Consistent marginals for the spin-(½, 1) XY chain with off-diagonal exchange

Each cell n ∈ ℤ has spins aₙ and bₙ of lengths ½ and 1 (ħ = 1), and

H = Σₙ [aˣₙbˣₙ + bˣₙaˣₙ₊₁ + 0.5 (aʸₙbʸₙ + bʸₙaʸₙ₊₁ + aᶻₙbˣₙ + aˣₙbᶻₙ + bᶻₙaˣₙ₊₁ + bˣₙaᶻₙ₊₁)].

Bound the ground-state energy per cell, e, by requiring a cluster's density matrix to look translation invariant.

Gaps and percentages come from the printed, rounded numbers, unless stated otherwise.

On the consecutive sites a₁, b₁, a₂, b₂ (written a₁…b₂), sharing each term equally among its copies gives

K = (1/2) (aˣ₁bˣ₁ + aˣ₂bˣ₂ + bʸ₁aʸ₂ + bᶻ₁aˣ₂ + bˣ₁aᶻ₂) + bˣ₁aˣ₂ + (1/4) (aʸ₁bʸ₁ + aʸ₂bʸ₂ + aᶻ₁bˣ₁ + aˣ₁bᶻ₁ + aᶻ₂bˣ₂ + aˣ₂bᶻ₂),

whose translates add up to H. The lowest of the 36 levels of K is −1.22026. So e ≥ −1.22026 (bounds are verified and rounded outwards). Averaged over translations, the true state has the same reduced density matrix (marginal) on a₁b₁ and a₂b₂, and minimizing ⟨K⟩ under that condition raises the bound to −1.21745. To see what matters, each row below requires one more operator to have the same mean on all its copies in the cluster. Each was picked for its gain and simplicity, from up to 13 tried at that step. Any last rows that gained almost nothing are left out.

operator | copies' means in the previous optimal density matrix | e ≥ | part of the full gain so far | lost if only this row is dropped (from unrounded values)
aʸₙbʸₙ | −0.049, −0.031 | −1.21991 | 12% | 2%
(bᶻₙ)² | 0.564, 0.551 | −1.21985 | 15% | 21%
aˣₙbˣₙ | −0.429, −0.424 | −1.21979 | 17% | 50%
aᶻₙbˣₙ + aˣₙbᶻₙ | −0.330, −0.325 | −1.21866 | 57% | 5%
aᶻₙbˣₙ | −0.165, −0.163 | −1.21866 | 57% | 28%
(bˣₙ)² | 0.919, 0.922 | −1.21787 | 85% | 28%

The multipliers of these conditions add terms that cancel between translates. Rounded, they give the certificate

K′ = −0.083 aˣ₁bˣ₁ + 1.083 aˣ₂bˣ₂ + bˣ₁aˣ₂ + 0.297 aʸ₁bʸ₁ + 0.203 aʸ₂bʸ₂ + 0.5 bʸ₁aʸ₂ + 0.408 (aᶻ₁bˣ₁ + aˣ₁bᶻ₁) + 0.092 (aᶻ₂bˣ₂ + aˣ₂bᶻ₂) + 0.5 (bᶻ₁aˣ₂ + bˣ₁aᶻ₂) + 0.068 (bᶻ₁)² − 0.068 (bᶻ₂)² − 0.342 aᶻ₁bˣ₁ + 0.342 aᶻ₂bˣ₂ − 0.433 (bˣ₁)² + 0.433 (bˣ₂)².

The lowest of the 36 levels of K′ is −1.217872. So e ≥ −1.21788. The last row's −1.21787 uses the multipliers before rounding, and the full −1.21745 uses all the conditions, in separate certificates.

Matrix-product states of bond dimension χ give e ≤ −1.216492 (χ = 2) and −1.216499 (χ = 4 to 32). The best product state found has −1.207107, so the correlation energy is about 0.009392. The table's three lower bounds impose no condition, equal means for the terms of H, and equal marginals. The gap from the third to −1.216499 is given relative to the correlation energy.

best cluster tried of each length | states | no condition | terms of H | marginals | gap | time
b₁a₂b₂ | 18 | −1.2201 | −1.2201 | −1.2201 | 38% | 0.01 s
a₁…b₂ | 36 | −1.22026 | −1.2187 | −1.21745 | 10% | 0.02 s
b₁…b₃ | 108 | −1.2182 | −1.21696 | −1.216583 | 0.89% | 0.2 s
a₁…b₃ | 216 | −1.2188 | −1.21664 | −1.216513 | 0.15% | 1 s

Hence −1.216513 ≤ e ≤ −1.216499. The lower bound comes from the marginals on a₁…b₃, by a separate certificate that is not printed. On a₁…b₃, operators outside H close 90% of the gap left at −1.21664.

uncertified mean (a selection) | optimum on 4 spins | on 6 | trial state
aˣₙbˣₙ | −0.427 | −0.428 | −0.428
bˣₙaˣₙ₊₁ | −0.427 | −0.428 | −0.428
aʸₙbʸₙ | −0.038 | −0.033 | −0.033
bʸₙaʸₙ₊₁ | −0.038 | −0.033 | −0.033
aᶻₙbˣₙ + aˣₙbᶻₙ | −0.325 | −0.328 | −0.328
bᶻₙaˣₙ₊₁ + bˣₙaᶻₙ₊₁ | −0.325 | −0.328 | −0.328
(bᶻₙ)² | 0.560 | 0.566 | 0.566
aᶻₙbˣₙ | −0.163 | −0.164 | −0.164

The optimum has entropy under 0.01 bits on a₁…b₂ but 1.05 on a₁b₁, a drop that no translation-invariant state can have. On a₁…b₃ the drop is 0.044 bits.

With coefficient g on O = aᶻₙbˣₙ + aˣₙbᶻₙ + bᶻₙaˣₙ₊₁ + bˣₙaᶻₙ₊₁, equal marginals within b₁…b₃ and freshly optimized trial states with χ ≤ 16 give:

g | e ≥ | e ≤ | product state | gap | ⟨O⟩ at the optimum | in the trial state
0.25 | −1.08338 | −1.08300 | −1.05902 | 1.6% | −0.388 | −0.389
0.5 | −1.216583 | −1.216499 | −1.207107 | 0.89% | −0.656 | −0.657
0.75 | −1.402322 | −1.402316 | −1.401388 | 0.65% | −0.816 | −0.816
1 | −1.619208 | −1.619198 | −1.618034 | 0.86% | −0.912 | −0.911
1.5 | −2.10397 | −2.10349 | −2.08114 | 2.1% | −1.014 | −1.012